The scattering parameter of the potential e^(−r⁴) in two dimensions, |m| = 1, bounded by its Born series

In the continuum in two dimensions, H = −∇² + g v(r) (ħ = 1, mass ½), with v(r) = e^(−r⁴). At zero energy and |m| = 1 the radial function R approaches r − a/r. How tightly do N Born terms confine a at g = 80 and g = −6.4, and what changes with |m| = 2?

Bounds are rounded outwards (lower ones down, upper ones up), as is the limit on the eigenvalues x, but coefficients in formulas go to the nearest. Percentages, except shares of μ, come from the printed numbers.

In the Born series a = m₀g − m₁g² + m₂g³ − …, each order inserts v and the zero-energy Green function min(r, s)/(2 max(r, s)) once more. Piecewise Taylor polynomials enclose these nested integrals in 0.3 s:

m₀ = ∫ r³ v dr/2 = 1/8 = 0.125
m₁ ≈ 0.01622312, m₂ ≈ 0.002278868, m₃ ≈ 0.0003243012, m₄ ≈ 0.00004626963, m₅ ≈ 6.605099×10⁻⁶, m₆ ≈ 9.430039×10⁻⁷

These are moments of a positive measure μ on the eigenvalues x of the Birman–Schwinger kernel K = √v (−∇²)⁻¹ √v, and a = ∫ g dμ/(1 + gx). Here Tr K = √π/8 ≈ 0.22156 and Tr K² ≈ 0.021661, which exceeds each x², so 0 < x < 1/6.7. For g > −6.7, Jensen's inequality for dμ shows that 0.125000g/(1 + 0.129785g) is below a for repulsion and above it for attraction. For x dμ it gives a ≤ 0.125000g − 0.0162231g²/(1 + 0.140470g). For (1 − 6.7x)dμ, whose mean is (m₁ − 6.7m₂)/(m₀ − 6.7m₁) ≈ 0.0585521, it gives a ≥ 0.0268308g/(1 + 0.0585521g) + 0.0981692g/(1 + 10g/67). With m₀m₂ − m₁² ≈ 0.000021669, m₀m₃ − m₁m₂ ≈ 3.5673×10⁻⁶ and m₁m₃ − m₂² ≈ 6.7936×10⁻⁸, the two-point Gauss rule sharpens the first formula to (0.125000g + 0.00435529g²)/(1 + 0.164627g + 0.00313519g²). Decimals are shown rounded, while these formulas, the Born sums and the bounds use unrounded ones. The tables use such rules for N moments, fixing nodes at the ends of the range as needed (Radau, Lobatto), and gaps are relative to a as found by direct integration.

At g = 80 the series diverges, its radius being below m₀/m₁ ≈ 7.705:
N | Born sum | lower | upper | gap
1 | 10.00 | 0.77 | 10.00 | 806%
2 | −93.83 | 0.87 | 1.98 | 97%
3 | 1073 | 0.98 | 1.52 | 47%
4 | −12210 | 1.106 | 1.41 | 27%
5 | 139400 | 1.112 | 1.167 | 4.8%
6 | −1592000 | 1.1427 | 1.164 | 1.9%
7 | 1.818×10⁷ | 1.1430 | 1.14643 | 0.30%
Direct integration (uncertified) gives 1.14556, so the upper bound has 87% of the slack at N = 4.

At g = −6.4 the sector has no bound state, since 6.4 < 6.7:
N | Born sum | lower | upper | gap
1 | −0.8000 | −17.87 | −0.80 | 204%
2 | −1.464 | −15.65 | −4.72 | 131%
3 | −2.062 | −14.31 | −7.37 | 83%
4 | −2.606 | −12.76 | −8.309 | 53%
5 | −3.103 | −9.24 | −8.3615 | 11%
6 | −3.557 | −8.437 | −8.365222 | 0.86%
7 | −3.971 | −8.3674 | −8.3653188 | 0.025%
Direct integration (uncertified) gives −8.3653223, so the four-term sum misses by 69% and the Gauss rule by 0.67%.

With |m| = 2, R approaches r² − a/r²:
m₀ = ∫ r⁵ v dr/4 = √π/32 ≈ 0.05538918
m₁ ≈ 0.002229673, m₂ ≈ 0.0001106267, m₃ ≈ 5.768047×10⁻⁶
Now Tr K = √π/16 ≈ 0.11078 and Tr K² ≈ 0.0033532, so 0 < x < 1/17.2. For g > −17.2, 0.0254305g/(1 + 0.0191852g) + 0.0299587g/(1 + 5g/86) ≤ a ≤ 0.0553892g − 0.00222967g²/(1 + 0.0496157g). At g = 80 that is 1.22 ≤ a ≤ 1.56, around the integrated 1.348, a gap of 25% instead of 47%. The Gauss rule (0.0553892g + 0.00125950g²)/(1 + 0.0629938g + 0.000538531g²) gives a ≥ 1.316. Numerically, the largest x is 1/18.76 instead of 1/7.004, and its share of μ 68% instead of 89%.